Projector identities for a valence-bond solid on an open chain of six sites

H is a sum over bonds i–j of polynomials in x = Sᵢ·Sⱼ (ħ = 1). Enclose its lowest eigenvalue E₀ for
  (a) spins 1/2, 1, 1, 1, 1, 1/2, with x on 1–2, 5–6; x² + 4x on 2–3, 3–4, 4–5
  (b) spins 1/2, 3/2, 3/2, 3/2, 3/2, 1/2, with 4x on 1–2, 5–6; 16x² + 104x on 2–3, 4–5; 64x³ + 464x² + 973x on 3–4
  (c) spins 1/2, 2, 2, 2, 2, 1/2, with 2x on 1–2, 5–6; x² + 13x on 2–3, 4–5; x⁴ + 14x³ + 63x² + 89x on 3–4
  (d) spins 3/2, 2, 3/2, 3/2, 2, 3/2, with 2x on 1–2, 5–6; 4x³ + 32x² + 68x on 2–3, 4–5; 16x² + 106x on 3–4

Bounds are rounded outwards (lower ones down, upper ones up). Percentages come from the rounded numbers as printed.

(a) On a bond of total spin S, x = [S(S+1) − sᵢ(sᵢ+1) − sⱼ(sⱼ+1)]/2, which gives each term's whole spectrum:
bonds | S | x | term
1–2, 5–6 | 1/2, 3/2 | −1, 1/2 | −1, 1/2
2–3, 3–4, 4–5 | 0, 1, 2 | −2, −1, 1 | −4, −3, 5
The least values give E₀ ≥ 2·(−1) + 3·(−4) = −14.

Following Affleck, Kennedy, Lieb and Tasaki, split each spin s into 2s spins ½, put m singlets on each bond, and symmetrize each site. A bond then has S ≤ sᵢ + sⱼ − m. Expanding this state in coherent states shows that its ⟨x⟩ is (sᵢ + 1)(sⱼ + 1) times the mean of Ωᵢ·Ωⱼ for unit vectors with the weight Π(1 − Ωᵢ·Ωⱼ)ᵐ. On a bond in no loop, that mean is −m/(m + 2). In the valence-bond state,
  1–2, 5–6: m = 1 and S ≤ 1/2, so x = −1 and the term is −1
  2–3, 3–4, 4–5: m = 1 and S ≤ 1, so (x + 2)(x + 1) = x² + 3x + 2 vanishes and the term is −2 + x, with ⟨x⟩ = 2·2·(−1/3) = −4/3
This gives ⟨H⟩ = 2·(−1) + 3·(−10/3) = −12.

Hence −14 ≤ E₀ ≤ −12, a gap of 22% of the combined range of the leftover multiples of x (9). Numerically (uncertified) E₀ ≈ −12.0939, so the lower bound has 95% of the slack.

(b) The spectra are
bonds | S | x | term
1–2, 5–6 | 1, 2 | −5/4, 3/4 | −5, 3
2–3, 4–5 | 0, 1, 2, 3 | −15/4, −11/4, −3/4, 9/4 | −165, −165, −69, 315
3–4 | 0, 1, 2, 3 | −15/4, −11/4, −3/4, 9/4 | −1995/4, −1991/4, −1983/4, 21069/4
The least values give E₀ ≥ 2·(−5) + 2·(−165) − 1995/4 = −3355/4 = −838.75.

In the valence-bond state,
  1–2, 5–6: m = 1 and S ≤ 1, so x = −5/4 and the term is −5
  2–3, 4–5: m = 2 and S ≤ 1, so (4x + 15)(4x + 11) = 16x² + 104x + 165 vanishes and the term is −165
  3–4: m = 1 and S ≤ 2, so (4x + 15)(4x + 11)(4x + 3) = 64x³ + 464x² + 972x + 495 vanishes and the term is −495 + x, with ⟨x⟩ = (5/2)·(5/2)·(−1/3) = −25/12
This gives ⟨H⟩ = 2·(−5) + 2·(−165) − 5965/12 ≤ −837.0833.

Hence −838.75 ≤ E₀ ≤ −837.0833, a gap of 28% of the combined range of the leftover multiples of x (6). Numerically E₀ ≈ −837.0979, so the lower bound has over 99% of the slack.

(c) The spectra are
bonds | S | x | term
1–2, 5–6 | 3/2, 5/2 | −3/2, 1 | −3, 2
2–3, 4–5 | 0, 1, 2, 3, 4 | −6, −5, −3, 0, 4 | −42, −40, −30, 0, 68
3–4 | 0, 1, 2, 3, 4 | −6, −5, −3, 0, 4 | 6, 5, 3, 0, 2516
The least values give E₀ ≥ 2·(−3) + 2·(−42) = −90.

In the valence-bond state,
  1–2, 5–6: m = 1 and S ≤ 3/2, so x = −3/2 and the term is −3
  2–3, 4–5: m = 3 and S ≤ 1, so (x + 6)(x + 5) = x² + 11x + 30 vanishes and the term is −30 + 2x, with ⟨x⟩ = 3·3·(−3/5) = −27/5
  3–4: m = 1 and S ≤ 3, so x(x + 6)(x + 5)(x + 3) = x⁴ + 14x³ + 63x² + 90x vanishes and the term is −x, with ⟨x⟩ = 3·3·(−1/3) = −3
This gives ⟨H⟩ = 2·(−3) + 2·(−204/5) + 3 = −423/5 = −84.6.

Hence −90 ≤ E₀ ≤ −84.6, a gap of 11% of the combined range of the leftover multiples of x (50). Numerically E₀ ≈ −84.9008, so the lower bound has 94% of the slack.

(d) The spectra are
bonds | S | x | term
1–2, 5–6 | 1/2, 3/2, 5/2, 7/2 | −9/2, −3, −1/2, 3 | −9, −6, −1, 6
2–3, 4–5 | 1/2, 3/2, 5/2, 7/2 | −9/2, −3, −1/2, 3 | −45/2, −24, −53/2, 600
3–4 | 0, 1, 2, 3 | −15/4, −11/4, −3/4, 9/4 | −345/2, −341/2, −141/2, 639/2
The least values give E₀ ≥ 2·(−9) + 2·(−53/2) − 345/2 = −487/2 = −243.5.

In the valence-bond state,
  1–2, 5–6: m = 3 and S ≤ 1/2, so x = −9/2 and the term is −9
  2–3, 4–5: m = 1 and S ≤ 5/2, so (2x + 9)(x + 3)(2x + 1) = 4x³ + 32x² + 69x + 27 vanishes and the term is −27 − x, with ⟨x⟩ = (5/2)·3·(−1/3) = −5/2
  3–4: m = 2 and S ≤ 1, so (4x + 15)(4x + 11) = 16x² + 104x + 165 vanishes and the term is −165 + 2x, with ⟨x⟩ = (5/2)·(5/2)·(−1/2) = −25/8
This gives ⟨H⟩ = 2·(−9) + 2·(−49/2) − 685/4 = −953/4 = −238.25.

Hence −243.5 ≤ E₀ ≤ −238.25, a gap of 19% of the combined range of the leftover multiples of x (27).